Effective mass along ∇x from the ground state's density, in a hexagonal lattice with space group P3̄c1

In the infinite continuum, H = −∇² + (∇²√ρ)/√ρ has ground state √ρ, where

ρ = 1 − 0.25 C₁ − 0.35 C₂
C₁ = cos(x + 2z) + cos(y − 2z) + cos(x − y − 2z)
C₂ = [sin(2x − y) − sin(x − 2y) − sin(x + y)] sin z

The coordinates are the phases of the reciprocal basis vectors, in which ∇² = ∂x² + ∂x∂y + ∂y² + 0.25∂z². For small k along ∇x the lowest band is φ|k|². Bound φ = m/m*, which is also a mean-field condensate's superfluid fraction at this density.

Bounds and percentage ranges are rounded outwards (lower limits down, upper ones up). Percentages come from the printed numbers.

For periodic u, the state √ρ exp(iκ(x + u)) has energy κ²J, where J = ⟨ρ|∇(x + u)|²⟩ is a mean over the cell. The best u is exact to order κ², so φ = min J. Subdividing the cell proves 0.04 ≤ ρ ≤ 1.98, so φ ≥ 0.04. By Cauchy–Schwarz, any conserved current also gives a lower bound. A uniform one gives φ ≥ 1/⟨1/ρ⟩ ≥ 0.73. At fixed x, ρ averages to 1, so no u(x) improves on φ ≤ 1.

Any u has a residual r = ∇·ρ∇(x + u), and correcting it would lower J by exactly ⟨r (−∇·ρ∇)⁻¹ r⟩. Replacing ρ there by its extremes puts the minimum between J − R/0.04 and J − R/1.98, where R = ⟨r (−∇²)⁻¹ r⟩. These 32 waves are needed, with −∇²f = tf:

wave | t | mean square
f₁ = sin(x + 2z) | 2 | 1/2
f₂ = sin(y − 2z) + sin(x − y − 2z) | 2 | 1
f₃ = sin(2x − y + z) − sin(x + y + z) | 3.25 | 1
f₄ = sin(2x − y − z) − sin(x + y − z) | 3.25 | 1
f₅ = sin 2z | 1 | 1/2
f₆ = sin(y − z) − sin(x − y − z) | 1.25 | 1
f₇ = sin(2x − y) + sin(x + y) | 3 | 1
f₈ = sin(y − 3z) − sin(x − y − 3z) | 3.25 | 1
f₉ = sin(2x − y + 2z) + sin(x + y + 2z) | 4 | 1
f₁₀ = sin(2x − y − 2z) + sin(x + y − 2z) | 4 | 1
f₁₁ = cos(x − 2y) sin 2z | 4 | 1/4
f₁₂ = sin(2y + z) − sin(2x − 2y + z) | 4.25 | 1
f₁₃ = sin(x − 4z) | 5 | 1/2
f₁₄ = sin(y + 4z) + sin(x − y + 4z) | 5 | 1
f₁₅ = sin(2y + 3z) − sin(2x − 2y + 3z) | 6.25 | 1
f₁₆ = sin(3x − y + z) − sin(2x + y + z) | 7.25 | 1
f₁₇ = sin(3x − 2y − z) − sin(x + 2y − z) | 7.25 | 1
f₁₈ = sin(2x − 3y − z) + sin(x − 3y + z) | 7.25 | 1
f₁₉ = sin(2x + 4z) | 8 | 1/2
f₂₀ = sin(2y − 4z) + sin(2x − 2y − 4z) | 8 | 1
f₂₁ = sin 3x | 9 | 1/2
f₂₂ = sin 3y + sin(3x − 3y) | 9 | 1
f₂₃ = sin(3x − y + 3z) − sin(2x + y + 3z) | 9.25 | 1
f₂₄ = sin(3x − 2y − 3z) − sin(x + 2y − 3z) | 9.25 | 1
f₂₅ = sin(2x − 3y − 3z) + sin(x − 3y + 3z) | 9.25 | 1
f₂₆ = sin(3x + 2z) | 10 | 1/2
f₂₇ = sin(3x − 2z) | 10 | 1/2
f₂₈ = sin(3y + 2z) + sin(3x − 3y + 2z) | 10 | 1
f₂₉ = sin(3y − 2z) + sin(3x − 3y − 2z) | 10 | 1
f₃₀ = sin(4x − 2y) + sin(2x + 2y) | 12 | 1
f₃₁ = sin(4x − 2y + 2z) + sin(2x + 2y + 2z) | 13 | 1
f₃₂ = sin(4x − 2y − 2z) + sin(2x + 2y − 2z) | 13 | 1

∇x·∇C₁ = −f₁ − 0.5 f₂ and ∇x·∇C₂ = 0.75 f₃ − 0.75 f₄. So u = 0 has r = 0.25 f₁ + 0.125 f₂ − 0.2625 f₃ + 0.2625 f₄ and R = 0.25²×(1/2)/2 + 0.125²×1/2 + 0.2625²×1/3.25 + 0.2625²×1/3.25 ≈ 0.065841, giving −0.647 ≤ φ ≤ 0.967, which gains nothing from below. Next vary u in f₁, f₂, f₃ and f₄.

−∇·(C₁∇f₁) = (3/4) f₇ + (5/4) f₁₄ + 2 f₁₉
−∇·(C₂∇f₁) = (1/4) f₈ + (3/8) f₁₂ − (5/8) f₁₅ + (3/4) f₁₆ − f₂₃
−∇·(C₁∇f₂) = (3/4) f₇ + (5/2) f₁₃ − (5/4) f₁₄ + 2 f₂₀
−∇·(C₂∇f₂) = (1/4) f₈ + (3/8) f₁₂ − (5/8) f₁₅ − (3/4) f₁₇ + (3/4) f₁₈ + f₂₄ − f₂₅
−∇·(C₁∇f₃) = −(5/8) f₆ − (15/8) f₁₅ + (17/8) f₁₇ + (21/8) f₂₃
−∇·(C₂∇f₃) = (1/4) f₅ + (3/8) f₇ − (1/2) f₉ − f₁₁ − (9/4) f₂₁ − (9/8) f₂₂ + (5/2) f₂₆ + (5/4) f₂₈ + (3/2) f₃₀ − (13/8) f₃₁
−∇·(C₁∇f₄) = −(9/8) f₈ − (11/8) f₁₂ + (17/8) f₁₆ + (21/8) f₂₄
−∇·(C₂∇f₄) = (1/4) f₅ − (3/8) f₇ + (1/2) f₁₀ − f₁₁ + (9/4) f₂₁ + (9/8) f₂₂ − (5/2) f₂₇ − (5/4) f₂₉ − (3/2) f₃₀ + (13/8) f₃₂

With coefficients c₁, c₂, c₃ and c₄, J = 1 − 0.25 c₁ − 0.25 c₂ + 0.525 c₃ − 0.525 c₄ + c₁² + 2 c₂² + 3.25 c₃² + 3.25 c₄². Near its minimum, u = 0.12 f₁ + 0.06 f₂ − 0.08 f₃ + 0.08 f₄ has J ≈ 0.934 and
r = 0.01 f₁ + 0.005 f₂ − 0.0025 f₃ + 0.0025 f₄ + 0.0125 f₆ + 0.01275 f₇ − 0.00675 f₈ + 0.014 f₉ + 0.014 f₁₀ − 0.003875 f₁₂ + 0.0375 f₁₃ + 0.01875 f₁₄ − 0.001875 f₁₅ + 0.074 f₁₆ − 0.05825 f₁₇ + 0.01575 f₁₈ + 0.06 f₁₉ + 0.03 f₂₀ + 0.126 f₂₁ + 0.063 f₂₂ − 0.0945 f₂₃ + 0.0735 f₂₄ − 0.021 f₂₅ − 0.07 f₂₆ − 0.07 f₂₇ − 0.035 f₂₈ − 0.035 f₂₉ − 0.084 f₃₀ + 0.0455 f₃₁ + 0.0455 f₃₂.
Then R ≈ 0.00670 (its largest parts being 14% from f₂₃, 13% from f₂₁ and 11% from f₁₆), so 0.76 ≤ φ ≤ 0.94. The best u has the symmetry of ∇x·∇ρ, and all such waves up to a cutoff give:

symmetrized waves in u | J ≤ | φ ≥ | φ ≤ | width/(1 − φ) | time
15 with t ≤ 3.25 | 0.94 | 0.76 | 0.94 | 238% | 1 ms
34 with t ≤ 5.25 | 0.94 | 0.77 | 0.94 | 225% | 1 ms
82 with t ≤ 10 | 0.928 | 0.875 | 0.927 | 69% | 2 ms
181 with t ≤ 18 | 0.926 | 0.903 | 0.926 | 30% | 5 ms
389 with t ≤ 29 | 0.9247 | 0.9178 | 0.9245 | 8.9% | 15 ms

So 1.0816 ≤ m*/m ≤ 1.0896. The table's percentages take 1 − φ as 0.0755. Second order in ρ − 1 gives 1 − 0.065841, which is provably too high, by 12% to 20% of 1 − φ. Along ∇z, φ lies in [0.9404, 0.9406], so that direction is lighter.

Changing the modulation gives:

ρ | second order | certified φ
1 − 0.125 C₁ − 0.175 C₂ | 0.9835 | [0.9830, 0.9831]
1 − 0.35 C₂ | 0.9576 | [0.9524, 0.9533]
1 − 0.25 C₁ | 0.9766 | [0.9753, 0.9754]